A few dressed operators in place of all of T1 and T2: four empty orbitals and two lone pairs of Be₃ as a flat ring with equal angles and spacing 3.20 Å

Be₃, as a flat ring with equal angles and spacing 3.20 Å. It lies in the xz plane. We keep 4 electrons in 6 delocalized RHF/6-31G orbitals, named by their main parts, and freeze the other 8. Filled in the mean field: 1 = s(Be1) + s(Be2), 2 = s(Be1) − s(Be2). Empty: 3 = px(Be1) + p(Be2) − p′(Be2), 4 = py(Be2), 5 = p(Be2) + p′(Be2), 6 = px(Be1) − p(Be2) + p′(Be2).

H = Σ h_pq E_pq + ½ Σ (pq|rs)(E_pq E_rs − δ_qr E_ps), where E_pq = a_p†a_q + b_p†b_q, and a and b annihilate up and down electrons. Our bounds are for this finite model, defined by these rounded integrals, with h_pq = h_qp, (pq|rs) = (qp|rs) = (rs|pq) and all others zero. Repulsion integrals under 6 were replaced by their mean field. All energies are in millihartree.
h11 = −1028, h22 = −935, h33 = −840, h44 = −823, h55 = −806, h66 = −801, h13 = 57, h15 = −8, h16 = −19, h23 = −11, h26 = 43
(11|11) = 272, (11|22) = 251, (11|33) = 256, (11|44) = 255, (11|55) = 257, (11|66) = 270, (22|22) = 250, (22|33) = 248, (22|44) = 246, (22|55) = 249, (22|66) = 255, (33|33) = 265, (33|44) = 233, (33|55) = 237, (33|66) = 266, (44|44) = 368, (44|55) = 326, (44|66) = 260, (55|55) = 361, (55|66) = 263, (66|66) = 288
(12|12) = 89, (13|13) = 42, (14|14) = 37, (15|15) = 35, (16|16) = 37, (23|23) = 44, (24|24) = 37, (25|25) = 39, (26|26) = 38, (34|34) = 10, (35|35) = 17, (36|36) = 92, (45|45) = 19, (46|46) = 13, (56|56) = 18
(11|13) = −23, (11|15) = 8, (11|16) = 10, (11|23) = 6, (11|26) = −26, (22|26) = −6, (33|12) = 8, (33|16) = 6, (33|23) = 9, (33|26) = −6, (33|56) = −7, (44|12) = −92, (44|13) = −11, (44|16) = 22, (44|23) = −30, (44|26) = −8, (44|35) = 21, (44|36) = −85, (44|56) = 21, (55|12) = −88, (55|13) = −9, (55|16) = 20, (55|23) = −28, (55|26) = −6, (55|35) = 24, (55|36) = −79, (55|56) = 24, (66|12) = −9, (66|13) = −22, (66|15) = 8, (66|26) = −23, (66|36) = −14
(12|16) = −15, (12|23) = 35, (12|26) = −9, (12|35) = −24, (12|36) = 84, (12|56) = −22, (13|25) = −12, (13|26) = 36, (14|24) = −36, (14|46) = 8, (15|23) = −6, (15|25) = −33, (15|26) = −8, (15|56) = 6, (16|23) = 25, (16|25) = −9, (16|36) = −14, (16|56) = 6, (23|35) = −11, (23|36) = 35, (23|56) = −8, (24|34) = −6, (26|36) = −10, (34|46) = −9, (35|36) = −23, (36|56) = −22

Can we bound the energy E of the lowest singlet to within 0.4 with a few well-chosen sums of cubic operators? The variational 2-RDM (two-electron reduced density matrix) lower bound, or bootstrap, is a semidefinite program. Its unknowns are the one- and two-body moments (expectation values), and it minimizes ⟨H⟩ under conditions that the true state meets. The moments that it finds, the minimizer, need not be those of any state. They can be taken real, and averaged over spin rotations and the changes of orbitals' signs that leave H unchanged. We start with the sum rules ⟨N⟩ = 4, ⟨E_pq N⟩ = 4⟨E_pq⟩ and ⟨S²⟩ = 0, and with ⟨O†O⟩ ≥ 0 for every O that removes two electrons (the P condition), adds two (Q) or moves one (G). The three-index conditions T1 and T2 are large, so we impose them only on a few chosen operators, such as eigenvectors of their matrices at the current minimizer. Each can give a separate inequality, or a row of a small matrix, which covers their combinations too. At each step we try further conditions, shortlist them by their results, and from that list keep the cheapest that meets the target, or else the cheapest that gains at least three quarters as much as the best.

For orbital 1, say, α1 = a1†a1, β1 = b1†b1, α1′ = 1 − α1, n1 = E11, m1 = 2 − n1, S1 is its spin, and z1 and d1 project on zero and double occupation. A configuration lists the number of electrons in each orbital. The upper bound comes from a trial state, here the lowest singlet eigenvector, at −2633.239. Its main configurations, with their weights rounded down, are 220000 86.7%, 111001 2.8%, 202000 2.1%, 110200 1.5%, 110020 1.0%, 200200 0.99%. Numbers are computed in floating point unless they are called proved. Proved bounds are rounded outwards. Unproved energies and gains can be off by 1 in their last digit, as we round them so that they add up. Working uses the printed numbers, an expectation value given without working uses the unrounded moments, and a 0 may be a small number rounded.

Step 1. P, Q and G give −2634.868, which leaves a gap of 1.629. We show a few of the moments, rounded, in units of 10⁻⁴. We mostly pick ones that differ a lot from the trial state's, or that a test below depends on.
moment | meaning | trial state | minimizer
m1m2 | holes in orbital 1 times holes in orbital 2 | 765 | 1254
m2n3 | holes in orbital 2 times electrons in orbital 3 | 1331 | 1660
n3n4 | electrons in orbital 3 times electrons in py(Be2) | 40 | 254
S1·S2 | spin correlation of orbital 1 and orbital 2 | −433 | −268
E63 | an electron from orbital 3 to orbital 6 | 214 | 230
E61² | a pair from orbital 1 to orbital 6 | −1490 | −1922
E63² | a pair from orbital 3 to orbital 6 | 333 | 403
Against the trial state, the minimizer changes the terms of H that move no electrons by −2.49. Among the others, it saves most on moving an electron from orbital 3 to orbital 6 (−2.77), then a pair from orbital 1 to orbital 6 (−1.60), then a pair from orbital 2 to orbital 3 (−1.34).
With K = n3 + n4 + n5 + n6 electrons excited, ⟨K(K − 1)⟩/⟨K⟩ would be 1 for double excitations alone. It is 1.12 in the trial state and 1.62 in the minimizer, whose excitations come in larger bunches.

Erdahl's T1 condition is ⟨O†O + OO†⟩ ≥ 0 for any sum O of products of three annihilators. The three-body terms cancel. T2 is like T1, but for products of a creator followed by two annihilators.
We count one eigenvector for each spin multiplet, and mark the quartets with a star. T1's lowest eigenvalues are −68, −41, −27, −21, −20, −18, −11. T2's lowest eigenvalues are −138, −127, −104, −102, −92, −91, −87. The lowest eigenvector of T2 begins 0.32 a1†a2b1 + 0.29 a1†b2a2 + 0.26 a2†b2a1 + 0.20 b2†b2b1 + 0.19 b6†b3b1. These terms carry 33% of its weight, and on their own give ⟨O†O + OO†⟩ = 534, so the small terms are what makes it negative.

To find the numbered tests, we scan thousands of simple three-index inequalities at the minimizer, and pick a few that it breaks, favouring short ones with a large estimated gain.

(1) This tests the amplitude for moving a pair from orbital 3 to orbital 6 with the T2 operators u = E62a3, v = E63a2 and w = E32a6, writing (u,v) for ⟨u†v + vu†⟩.
(u,u) = ⟨n3 − ½ m2n3 + ½ m2n6 − ½ n3n6 − 2 S2·S6⟩ = 1005 − ½(1660) + ½(755) − ½(439) − 2(−88) = 509
(v,v) = ⟨n3 − ½ m2n3 + ½ m2n6 − ½ n3n6 − 2 S3·S6⟩ = 1005 − ½(1660) + ½(755) − ½(439) − 2(−135) = 603
(w,w) = ⟨n6 + ½ m2n3 − ½ m2n6 − ½ n3n6 − 2 S2·S3⟩ = 581 + ½(1660) − ½(755) − ½(439) − 2(82) = 650
(u,v) = ⟨−½ n3 + ¼ m2n3 − ¼ m2n6 + ¼ n3n6 − S2·S3 + S2·S6 + S3·S6⟩ = −½(1005) + ¼(1660) − ¼(755) + ¼(439) − 82 + (−88) + (−135) = −471.5
(u,w) = ⟨−½ E63²⟩ = −½(403) = −201.5
(v,w) = ⟨−½ E63²⟩ = −½(403) = −201.5
For O = 8u + 7v + 4w, (O,O) = 64(509) + 49(603) + 16(650) + 112(−471.5) + 64(−201.5) + 56(−201.5) = −4465, which is impossible. The trial state gives 5986. Mixing in 4465/10451 ≈ 43% of the trial state would repair it, so alone it can close at most that much of the gap.

T2′ extends T2 by letting each of its two squares add its own single annihilators, on any of the same orbitals, to O. Three sets in braces give the orbitals for each of O's three factors. Hastings's perturbative operators are [T, a_p] for empty p and [T†, a_p] for filled p, where T = ½ Σ (pi|qj) E_pi E_qj/(ε_i + ε_j − ε_p − ε_q), over filled i, j and empty p, q, has the double excitations of first-order perturbation theory, and ε is the diagonal of the Fock matrix.
A condition's cost is its number of Lagrange multipliers: one for an equation or inequality, and r(r + 1)/2 for each spin block with r rows, which makes 2034 for P, Q and G. Its gain is the rise in the bound when we add it and solve again.
condition | cost | gain
lowest T1 eigenvector | 1 | 0.159
lowest T2 eigenvector | 1 | 0.225
(1) alone | 1 | 0.083
5 lowest T1 eigenvectors as separate inequalities | 5 | 0.186
5 lowest T2 eigenvectors as separate inequalities | 5 | 0.393
10 lowest T2 eigenvectors as separate inequalities | 10 | 0.543
5 lowest T1 eigenvectors as one matrix | 15 | 0.242
5 lowest T2 eigenvectors as one matrix | 15 | 0.598
7 lowest T1 eigenvectors as one matrix | 28 | 0.344
T2 on {3,6}†{2}{3,6} | 46 | 0.148
T2′ on the commutators [H, a_p] | 171 | 0.000
T2′ on the perturbative operators | 171 | 0.265
We keep the 10 lowest T2 eigenvectors as separate inequalities, and the gap falls to 1.086.

Step 2.
moment | meaning | trial state | minimizer
z1 | orbital 1 empty | 271 | 296
m1m2 | holes in orbital 1 times holes in orbital 2 | 765 | 921
S1·S3 | spin correlation of orbital 1 and orbital 3 | −76 | −104
E21² | a pair from orbital 1 to orbital 2 | 622 | 574
E61² | a pair from orbital 1 to orbital 6 | −1490 | −1709

T1's lowest eigenvalues are −31, −22, −21, −19, −11, −0.2. T2's lowest eigenvalues are −73, −54, −51, −42*, −41, −39*, −37. The lowest eigenvector of T2 begins 0.28 a2†b2a1 + 0.26 a1†a3b2 + 0.26 a1†b1a1 + 0.26 b2†b2b1 − 0.25 a2†b1a1. These terms carry 34% of its weight, and on their own give ⟨O†O + OO†⟩ = 145.

(2) This tests the spins and occupations of orbitals 1, 2 and 3 with the T2 operators u = b1†a1a2, v = b4†a2a4 and w = b3†a2a3.
(u,u) = ⟨α1β1′α2 + α1′β1α2′⟩ = ⟨½ m1 − z1 + ⅔ S1·S2⟩ = ½(1167) − 296 + ⅔(−403) ≈ 18.8
(v,v) = ⟨α2α4β4′ + α2′α4′β4⟩ = ⟨½ n4 − d4 + ⅔ S2·S4⟩ = ½(688) − 343 + ⅔(−4) ≈ −1.7, which is already impossible
(w,w) = ⟨α2α3β3′ + α2′α3′β3⟩ = ⟨½ n3 − d3 + ⅔ S2·S3⟩ = ½(994) − 331 + ⅔(74) ≈ 215
(u,v) = ⟨a1†b4†b1a4⟩ = ⟨−⅔ S1·S4⟩ = −⅔(−1) ≈ 0.7
(u,w) = ⟨a1†b3†b1a3⟩ = ⟨−⅔ S1·S3⟩ = −⅔(−104) ≈ 69
(v,w) = ⟨−a3†b4†b3a4⟩ = ⟨⅔ S3·S4⟩ = ⅔(−7) ≈ −4.7
For O = 3u − 3v − w, (O,O) = 9(18.8) + 9(−1.7) + 215 − 18(0.7) − 6(69) + 6(−4.7) ≈ −86, which is impossible. The trial state gives 32.

Eigenvectors halfway to the trial state are taken at the mean of its moments and the minimizer's.
To search for good orbitals for a type of condition, we estimate the gains of many choices, solve with up to three of the most promising, and list the best. Other candidates may just take the orbitals of a numbered test. In all we solve with 11 conditions, and list 10.
condition | cost | gain
lowest T1 eigenvector | 1 | 0.036
5 lowest T1 eigenvectors as separate inequalities | 5 | 0.108
5 lowest T2 eigenvectors as separate inequalities | 5 | 0.245
(2) with any coefficients | 6 | 0.033
10 lowest T2 eigenvectors as separate inequalities | 10 | 0.309
5 lowest T2 eigenvectors as one matrix | 11 | 0.283
5 lowest T1 eigenvectors as one matrix | 15 | 0.173
5 lowest T1 eigenvectors halfway to the trial state as one matrix | 15 | 0.195
T1 on {1,2}{2,3}{3,6} | 88 | 0.009
5 lowest T2 eigenvectors in one matrix with those kept | 106 | 0.369
We keep the 10 lowest T2 eigenvectors as separate inequalities, and the gap falls to 0.777.

Step 3.
moment | meaning | trial state | minimizer
z1 | orbital 1 empty | 271 | 333
n5n6 | electrons in orbital 5 times electrons in orbital 6 | 36 | 123
S1·S2 | spin correlation of orbital 1 and orbital 2 | −433 | −375
E31² | a pair from orbital 1 to orbital 3 | −1675 | −1980
E31m2 | an electron from orbital 1 to orbital 3, times holes in orbital 2 | 15 | 66

T1's lowest eigenvalues are −21, −15, −11, −9.3, −7.5. T2's lowest eigenvalues are −54, −39, −36*, −34, −33, −31, −28. The lowest eigenvector of T2 begins 0.35 a1†b2a2 + 0.28 a1†a2b1 + 0.26 a2†b2a1 − 0.23 a1†a6b1 + 0.22 a2†a6b1. These terms carry 37% of its weight, and on their own give ⟨O†O + OO†⟩ = 167.

(3) This tests the amplitude for moving an electron from orbital 1 to orbital 3 with the T2 operators u = b1†a1a2, v = b3†a2a3 and w = b1†a2a3.
(u,u) = ⟨α1β1′α2 + α1′β1α2′⟩ = ⟨½ m1 − z1 + ⅔ S1·S2⟩ = 11
(v,v) = ⟨α2α3β3′ + α2′α3′β3⟩ = ⟨½ n3 − d3 + ⅔ S2·S3⟩ = 191
(w,w) = ⟨β1′α2α3 + β1α2′α3′⟩ = ⟨½ m2 − ¼ m1m2 + ¼ m1n3 − ¼ m2n3 + ⅓ S1·S2 + ⅓ S1·S3 + ⅓ S2·S3⟩ = 321
(u,v) = ⟨a1†b3†b1a3⟩ = ⟨−⅔ S1·S3⟩ = 47
(u,w) = ⟨−a3†a1β1′ + a3†a1α2′⟩ = ⟨−½ E31m1 + ⅙ E31m2 + ⅙ E32E21⟩ = 34
(v,w) = ⟨b3†b1α2′ − b3†b1α3⟩ = ⟨−½ E31n3 + ⅓ E31m2 − ⅙ E32E21⟩ = 36
For O = 13u − 3v − w, (O,O) = 169(11) + 9(191) + 321 − 78(47) − 26(34) + 6(36) = −435, which is impossible. The trial state gives 302. So alone it can close at most 435/737 ≈ 59% of the gap.

condition | cost | gain
lowest T1 eigenvector | 1 | 0.047
(3) alone | 1 | 0.002
5 lowest T1 eigenvectors as separate inequalities | 5 | 0.077
5 lowest T2 eigenvectors as separate inequalities | 5 | 0.185
10 lowest T2 eigenvectors as separate inequalities | 10 | 0.253
5 lowest T2 eigenvectors as one matrix | 11 | 0.229
5 lowest T1 eigenvectors as one matrix | 15 | 0.101
T2′ on the commutators [H, a_p] | 171 | 0.000
5 lowest T2 eigenvectors in one matrix with those kept | 259 | 0.376
We keep the 5 lowest T2 eigenvectors in one matrix with those kept, and the gap falls to 0.401.

Step 4.
moment | meaning | trial state | minimizer
d4 | py(Be2) doubly occupied | 336 | 340
n3n4 | electrons in orbital 3 times electrons in py(Be2) | 40 | 87
S3·S6 | spin correlation of orbital 3 and orbital 6 | −210 | −192
E31² | a pair from orbital 1 to orbital 3 | −1675 | −1811
E42E34 | electrons from orbital 2 to py(Be2) and from py(Be2) to orbital 3 | −6 | 4
Against the trial state, the minimizer changes the terms of H that move no electrons by +0.27. Among the others, it saves most on moving a pair from orbital 1 to orbital 3 (−0.57), then an electron from orbital 3 to orbital 6 (−0.46), then a pair from orbital 1 to orbital 6 (−0.45).

T1's lowest eigenvalues are −7.3, −4.0, −1.9, −0.8. T2's lowest eigenvalues are −14, −12, −11, −10, −10, −9.9*, −9.5*. The lowest eigenvector of T2 begins 0.28 a3†b3a2 − 0.25 a6†b3a2 + 0.25 a3†b3a1 + 0.25 a6†a3b2 + 0.20 a3†b3a3. These terms carry 31% of its weight, and on their own give ⟨O†O + OO†⟩ = 40.

(4) This tests the amplitude for moving an electron from orbital 2 to orbital 3 with the T2 operators u = b4†a2a4 and v = b4†a3a4.
(u,u) = ⟨α2α4β4′ + α2′α4′β4⟩ = ⟨½ n4 − d4 + ⅔ S2·S4⟩ = ½(682) − 340 + ⅔(−2) ≈ −0.3, which is already impossible
(v,v) = ⟨α3α4β4′ + α3′α4′β4⟩ = ⟨½ n4 − d4 + ⅔ S3·S4⟩ = ½(682) − 340 + ⅔(−2) ≈ −0.3, which is already impossible
(u,v) = ⟨a3†a2α4 − a3†a2β4⟩ = ⟨−⅙ E32n4 − ⅓ E42E34⟩ = −⅙(9) − ⅓(4) ≈ −2.8
For O = u + v, (O,O) = −0.3 + (−0.3) + 2(−2.8) = −6.2, which is impossible. The trial state gives 0.

condition | cost | gain
lowest T1 eigenvector | 1 | 0.033
(4) with any coefficients | 3 | 0.006
4 lowest T1 eigenvectors as separate inequalities | 4 | 0.043
5 lowest T2 eigenvectors as separate inequalities | 5 | 0.056
5 lowest T2 eigenvectors halfway to the trial state as one matrix | 9 | 0.073
4 lowest T1 eigenvectors as one matrix | 10 | 0.046
5 lowest T2 eigenvectors as one matrix | 15 | 0.063
5 lowest T2 eigenvectors in one matrix with those kept | 384 | 0.101
We keep the lowest T1 eigenvector, and the gap falls to 0.368.

These four additions cost 280, and meet the target. Leaving out each addition in turn would lose 0.000, 0.000, 0.406 and 0.033. So step 1's addition, the costliest that the target can spare, could now be dropped, which would save 10 and leave a gap of 0.368. For comparison, P, Q and G would leave 0.850 with all of T1 at a cost of 2695, or 0.007 with all of T2′ at a cost of 30201.

For the conditions that we kept, the Lagrange multipliers write H as a constant plus terms with nonnegative expectation values (a sum-of-squares certificate, too long to print). Rounding them and the trial state, checking in exact arithmetic and rounding the result outwards proves −2633.608 ≤ E ≤ −2633.238.
Evaluating the certificate in the trial state shows where the remaining gap is, rounded so as to add up: 0.061 in P, 0.023 in Q, 0.131 in G, 0.001 in step 2's addition, 0.131 in step 3's addition and 0.021 in step 4's addition. The other condition has under 0.001.